How low can the lattice energy of rigid-ion CsVF₆ be, over all crystal structures?

Ions are modelled as classical hard spheres with central point charges: Cs⁺ of radius 1.7 Å, V⁵⁺ of radius 0.45 Å and F⁻ of radius 1.35 Å. Two ions that don't overlap have the energy Z_i Z_j/r, with r in Å, so the unit is e²/(4πε₀ Å), about 14.4 eV. The radii only define a model, which needn't reproduce a real compound. Bound E₀, the infimum of the Ewald energy per formula unit over all periodic arrangements with the composition CsVF₆, at any density and with any cell.

Bounds are rounded outwards (lower ones down, upper ones up). Gaps come from the printed bounds.

Onsager spreads each charge over its ion's surface. By Newton's theorem no pair energy changes, and the total with the self-energies Z²/(2R) is a nonnegative field energy. So E₀ ≥ −(1/1.7 + 25/0.45 + 6/1.35)/2 ≈ −(0.5882 + 55.5556 + 4.4444)/2 ≥ −30.3. Shells of like sign may overlap, since that only lowers their repulsion. So the cations' shells can grow by δ if the anions' shrink by δ. The best δ solves 1/(1.7 + δ)² + 25/(0.45 + δ)² = 6/(1.35 − δ)², and δ = 0.76 gives E₀ ≥ −(1/2.46 + 25/1.21 + 6/0.59)/2 ≈ −(0.4065 + 20.6612 + 10.1695)/2 ≥ −15.62.

The contact distances are Cs–Cs 3.4, Cs–V 2.15, Cs–F 3.05, V–V 0.9, V–F 1.8, F–F 2.7, and the radius ratios are 1.26 and 0.33. Each structure type (or its antitype) below has its free parameters tuned within a range and is shrunk until ions touch. Only the nearest shells are listed.
type | F around Cs | F around V | touching, to 0.5% | volume (Å³) | E, at most
NaSbF₆ | 6 at 3.06, 24 at 5.33 | 6 at 1.91, 24 at 5.84 | Cs–F, F–F | 246 | −10.92
The first is Fm-3m with a = 9.944, Cs at (1/2, 1/2, 1/2), V at (0, 0, 0), F at (0.192, 0, 0).
The NaSbF₆ type lies 4.7 above the better smearing bound. No shells overlap in it, so all of that is field energy.

More generally, replace each pair energy by a smooth h_ij(r) that is no larger beyond contact. If the matrix of Fourier transforms ĥ_ij(k) is positive semidefinite, the sum of h over all pairs and self-pairs is a sum of squares over k, so E₀ ≥ −[h_CsCs(0) + h_VV(0) + 6h_FF(0)]/2. A semidefinite program takes h_ij as a Gaussian-smoothed pair energy plus a polynomial in r² times a Gaussian, and interval arithmetic verifies it. Its dual is the relaxed optimum, a set of neighbour shells (uncertified, and counted only above 0.02 neighbours) that no crystal need have. Gaps are relative to the best lattice energy found.
method | F touching Cs | F touching V | h_CsCs(0), h_VV(0), h_FF(0) | lower bound | gap | seconds (per Gaussian width)
ionic radii | – | – | 0.588, 55.556, 0.741 | −30.3 | 177% | –
shifted radii | – | – | 0.407, 20.661, 1.695 | −15.62 | 43% | –
degree 3 | 2.03 | 8.4 | 0.352, 14.327, 1.742 | −12.57 | 15% | 0.8
degree 7 | 1.6 | 7.43 | 0.339, 14.466, 1.592 | −12.18 | 12% | 1.7
degree 15 | 1.45 | 7.37 | 0.335, 14.405, 1.593 | −12.15 | 11% | 2.7
degree 23 | 1.46 | 7.37 | 0.335, 14.408, 1.592 | −12.15 | 11% | 6.3
So −12.15 ≤ E₀ ≤ −10.92.

nearest shells | relaxed optimum | NaSbF₆ type
Cs around Cs | 38.3 at 10.88 | 12 at 7.03, 6 at 9.94
V around Cs | 0.59 at 5.14, 1.47 at 6.35 | 6 at 4.97, 8 at 8.61
F around Cs | 1.46 at 3.05, 4.45 at 5.31 | 6 at 3.06, 24 at 5.33
V around V | 3.44 at 3.91, 12.4 at 5.06 | 12 at 7.03, 6 at 9.94
F around V | 7.37 at 1.80, 32.8 at 4.08 | 6 at 1.91, 24 at 5.84
F around F | 11.2 at 2.70, 18.6 at 4.29 | 4 at 2.70, 1 at 3.82
Without the hard cores between like charges, the bound falls to −14.12, and the optimum has F–F pairs at 1.55.